A lower bound on the ³P energy of Hg⁷²⁺, starting from three moments of the distance between electrons

In Hg⁷²⁺, N = 8 electrons move around a fixed nucleus of charge Z = 80. In atomic units their nonrelativistic Hamiltonian is H = Σ h_i + Σ 1/r_ij, with h = −½∇² − Z/r and the second sum over the 28 pairs. We bound E, the lowest energy with total spin S = 1, orbital angular momentum L = 1 and even parity, in the continuum and not just in a basis set. H conserves those and the z components of S and L, so we fix them all. States and levels of H always mean those of this sector. Working is shown rounded, but the final bounds have been verified in interval arithmetic from the exact integrals. Bounds on E are rounded outwards, and the windows between them come from the printed numbers. Some other working uses unrounded values, so its last digits may not match, and a number printed as zero may only be small.

Shells and pairs
The levels of h are −Z²/2n², which is −3200 for the K shell (1s) and −800 for the L shell (2s and 2p). Call everything orthogonal to them external, or X. There h ≥ −Z²/18 = −355.6. The lowest occupation of the shells is K²L⁶, with a one-electron energy of −(7/4)Z² = −11200. Its only ³P term comes from the configuration 1s² 2s² 2p⁴.

The mean of any function of r₁₂ in a pair state is a combination of the direct and exchange radial integrals F^k and G^k of its k-th Legendre component. For Z = 1 these are:
integral | r₁₂ | 1/r₁₂ | 1/r₁₂²
F⁰(1s,1s) | 35/16 | 5/8 | 2/3
F⁰(1s,2s) | 1007/162 | 17/81 | 0.09007
G⁰(1s,2s) | −896/19683 | 16/729 | 512/10935
F⁰(1s,2p) | 2549/486 | 59/243 | 0.08833
G¹(1s,2p) | −896/2187 | 112/2187 | 256/3645
F⁰(2s,2s) | 2167/256 | 77/512 | 4/105
F⁰(2s,2p) | 2001/256 | 83/512 | 17/420
G¹(2s,2p) | −837/256 | 45/512 | 3/56
F⁰(2p,2p) | 1815/256 | 93/512 | 11/210
F²(2p,2p) | −165/256 | 45/512 | 2/21

They scale as 1/Z, Z and Z². Here are the pair states at Z = 80, with the mean number of pairs that the ³P term has in each.
pair | number | integrals | ⟨r₁₂⟩ | ⟨1/r₁₂⟩ | ⟨1/r₁₂²⟩
1s² ¹S | 1 | F⁰ | 0.02734 | 50.00 | 4267
1s2s ¹S | 1 | F⁰ + G⁰ | 0.07713 | 18.55 | 876.1
1s2s ³S | 3 | F⁰ − G⁰ | 0.07827 | 15.03 | 276.8
1s2p ¹P° | 2 | F⁰ + (1/3)G¹ | 0.06385 | 20.79 | 715.1
1s2p ³P° | 6 | F⁰ − (1/3)G¹ | 0.06727 | 18.06 | 415.5
2s² ¹S | 1 | F⁰ | 0.1058 | 12.03 | 243.8
2s2p ¹P° | 2 | F⁰ + (1/3)G¹ | 0.08408 | 15.31 | 373.3
2s2p ³P° | 6 | F⁰ − (1/3)G¹ | 0.1113 | 10.62 | 144.8
2p² ¹S | 1/3 | F⁰ + (2/5)F² | 0.08540 | 17.34 | 579.0
2p² ³P | 4 | F⁰ − (1/5)F² | 0.09023 | 13.12 | 213.3
2p² ¹D | 5/3 | F⁰ + (1/25)F² | 0.08830 | 14.81 | 359.6
The pairs 2s² ¹S and 2p² ¹S have the same symmetry. The element between them, −G¹(2s,2p)/√3, is 0.02360 for r₁₂ and −4.059 for 1/r₁₂.

The upper bound
Summed over the pairs, the repulsion is 50.00 + 18.55 + 3·15.03 + 2·20.79 + 6·18.06 + 12.03 + 2·15.31 + 6·10.62 + (1/3)·17.34 + 4·13.12 + (5/3)·14.81 = 453.0, so the hydrogenic state has the energy −10747.0. With Z − q in place of Z in its orbitals, it has −(7/4)(Z² − q²) + 5.662(Z − q). That is least at q = 1.62, and gives E ≤ −10751.6. Hydrogenic orbitals with the separate charges 79.6 for 1s, 78 for 2s and 76.8 for 2p, made orthogonal in order of n, give E ≤ −10754.1.

A first lower bound
Bazley's inequality says that 1/r₁₂ ≥ Π(Π r₁₂ Π)⁻¹Π for any projector Π on pair states. For each pair we may choose Π according to where the other electrons are, since that commutes with everything that acts on the pair. Take Π to project on the KK, KL or LL pair states, whichever makes the number of K electrons 2. The resulting Hamiltonian conserves the occupation of the shells. With two K electrons, each pair within the K and L shells keeps a repulsion of 1/⟨r₁₂⟩. The exception is 2s² ¹S with 2p² ¹S, whose 2 × 2 matrix has to be inverted. That gives them 10.07 and 12.48, with −2.783 between them. All other pairs keep nothing.

In K²L⁶ the repulsion kept is 36.57 + 12.96 + 3·12.78 + 2·15.66 + 6·14.87 + 10.07 + 2·11.89 + 6·8.982 + (1/3)·12.48 + 4·11.08 + (5/3)·11.32 = 363.5, which gives an energy of −10836.5. In K²L⁵X, the K and L electrons must have spin 1/2 or 3/2. Of such terms, 1s² 2s² 2p³ ⁴S° keeps the least repulsion, 36.57 + 12.96 + 3·12.78 + (3/2)·15.66 + (9/2)·14.87 + 10.07 + (3/2)·11.89 + (9/2)·8.982 + 3·11.08 = 279.8. In the same way, each other occupation that occurs in the sector has a floor under its energy.
occupation | one-electron energy ≥ | lowest term | repulsion kept | floor
K²L⁵X | −10755.6 | 1s² 2s² 2p³ ⁴S° | 279.8 | −10475.7
K²L⁴X² | −10311.1 | 1s² 2s² 2p² with 1s² 2p⁴ ³P | 208.0 | −10103.1
KL⁶X | −8355.6 | – | 0 | −8355.6
KL⁵X² | −7911.1 | – | 0 | −7911.1
L⁷X | −5955.6 | – | 0 | −5955.6
L⁶X² | −5511.1 | – | 0 | −5511.1
Of the remaining occupations that symmetry doesn't rule out, K²L³X³ has the lowest floor, −9719.5.
Every floor is higher, so E ≥ −10836.6.

Spending the spare energy
The other occupations have energy to spare, and we can trade it for more repulsion in the lowest one. Write V = 1/r₁₂, W = Π(Π r₁₂ Π)⁻¹Π and Q = 1 − Π. Bazley's inequality loses Δ = ΠVΠ − W. For any operator Y, expanding (1 − r₁₂Y)†V(1 − r₁₂Y) ≥ 0 gives V ≥ Y + Y† − Y†r₁₂Y. With Y = (1 − τ)W + τVΠ, that is V ≥ ΠVΠ − (1 − τ)²Δ + τ(QVΠ + ΠVQ). The last term takes the pair out of Π, and we remove it by completing a square with any κ > 0:
V ≥ ΠVΠ − (1 − τ)²Δ − τ²σ²/κ − κQ, where σ² = ΠV²Π − (ΠVΠ)².
The best τ is Δκ/(Δκ + σ²), which recovers τΔ. In return, a pair that is outside Π now attracts with strength κ. We use this only where the other electrons' shells are those of K²L⁶ less a pair in Π, with its own κ and τ for KK, KL and LL pairs, and keep Bazley's inequality elsewhere.

For example, 1s2p ³P° has Δ = 18.06 − 1/0.06727 = 3.19 and σ² = 415.5 − 18.06² = 89.4. For small κ a class of pairs recovers about κΔ²/σ². Q can be divided as well. Let a pair with both electrons external pay κ′ in place of κ. If σ′² is the share of σ² that comes from such states, then σ²/κ becomes (σ² − σ′²)/κ + σ′²/κ′. Finding σ′² takes further exact integrals, beyond the three moments. Summed over the pairs:
pairs | Δ | σ² | σ′² | Δ²/σ²
KK | 13.4 | 1767 | 1226 | 0.10
KL | 41.8 | 1786 | 662 | 0.98
LL | 34.3 | 1037 | 579 | 1.1

Each other occupation pays for every pair whose removal leaves the same shells as removing a pair from K²L⁶. Its spare energy, the height of its floor above −10836.5, has to cover both that payment and the gain in the bound.
occupation | spare energy | payment
K²L⁵X | 360.8 | 2κ_KL + 5κ_LL
K²L⁴X² | 733.4 | κ′_LL
KL⁶X | 2481 | κ_KK + 6κ_KL
KL⁵X² | 2925 | κ′_KL
L⁷X | 4881 | 7κ_KK
L⁶X² | 5325 | κ′_KK

The occupation with the least to spare for each payment is K²L⁵X. A unit of its spare energy buys at first 0.98/2 = 0.49 from KL pairs or 1.1/5 = 0.23 from LL pairs, if κ′ = κ. It pays nothing for KK pairs, so only the other occupations limit κ_KK. We optimize the prices in several forms, to two digits, and note which occupation has the least left over.
form | κ_KK | κ_KL | κ_LL | κ′_KK | κ′_KL | κ′_LL | least left over | gain
all equal | 45 | 45 | 45 | 45 | 45 | 45 | K²L⁵X | 45.3
only KK pairs | 690 | 0 | 0 | 690 | 0 | 0 | L⁷X | 11.3
only KK and KL pairs | 690 | 150 | 0 | 690 | 150 | 0 | L⁷X | 43.8
only KK and LL pairs | 690 | 0 | 65 | 690 | 0 | 65 | K²L⁵X | 34.7
κ′ = κ in each class | 680 | 80 | 29 | 680 | 80 | 29 | K²L⁵X | 55.2
all free | 680 | 77 | 28 | 5200 | 2800 | 660 | K²L⁵X | 66.1

The proof
KK pairs: σ²/κ is 541/680 + 1226/5200 = 1.03, so take τ = 0.93 ≈ 13.4/(13.4 + 1.03). The loss is 0.07²·13.4 + 0.93²·1.03 = 0.957.
KL pairs: σ²/κ is 1125/77 + 662/2800 = 14.8, so take τ = 0.74 ≈ 41.8/(41.8 + 14.8). The loss is 0.26²·41.8 + 0.74²·14.8 = 11.0.
LL pairs: σ²/κ is 458/28 + 579/660 = 17.2, so take τ = 0.67 ≈ 34.3/(34.3 + 17.2). The loss is 0.33²·34.3 + 0.67²·17.2 = 11.5.
So K²L⁶ keeps a repulsion of 453.0 − 23.4 = 429.6, for an energy of −10770.4. After paying, the lowest other floors are −10475.7 − 2·77 − 5·28 = −10769.7 for K²L⁵X, −10103.1 − 660 = −10763.1 for K²L⁴X² and −5955.6 − 7·680 = −10715.6 for L⁷X.

Result
−10770.5 ≤ E ≤ −10754.1. The window of 16.4 is 3.6% of the hydrogenic state's repulsion, where Bazley's inequality alone left 82.5.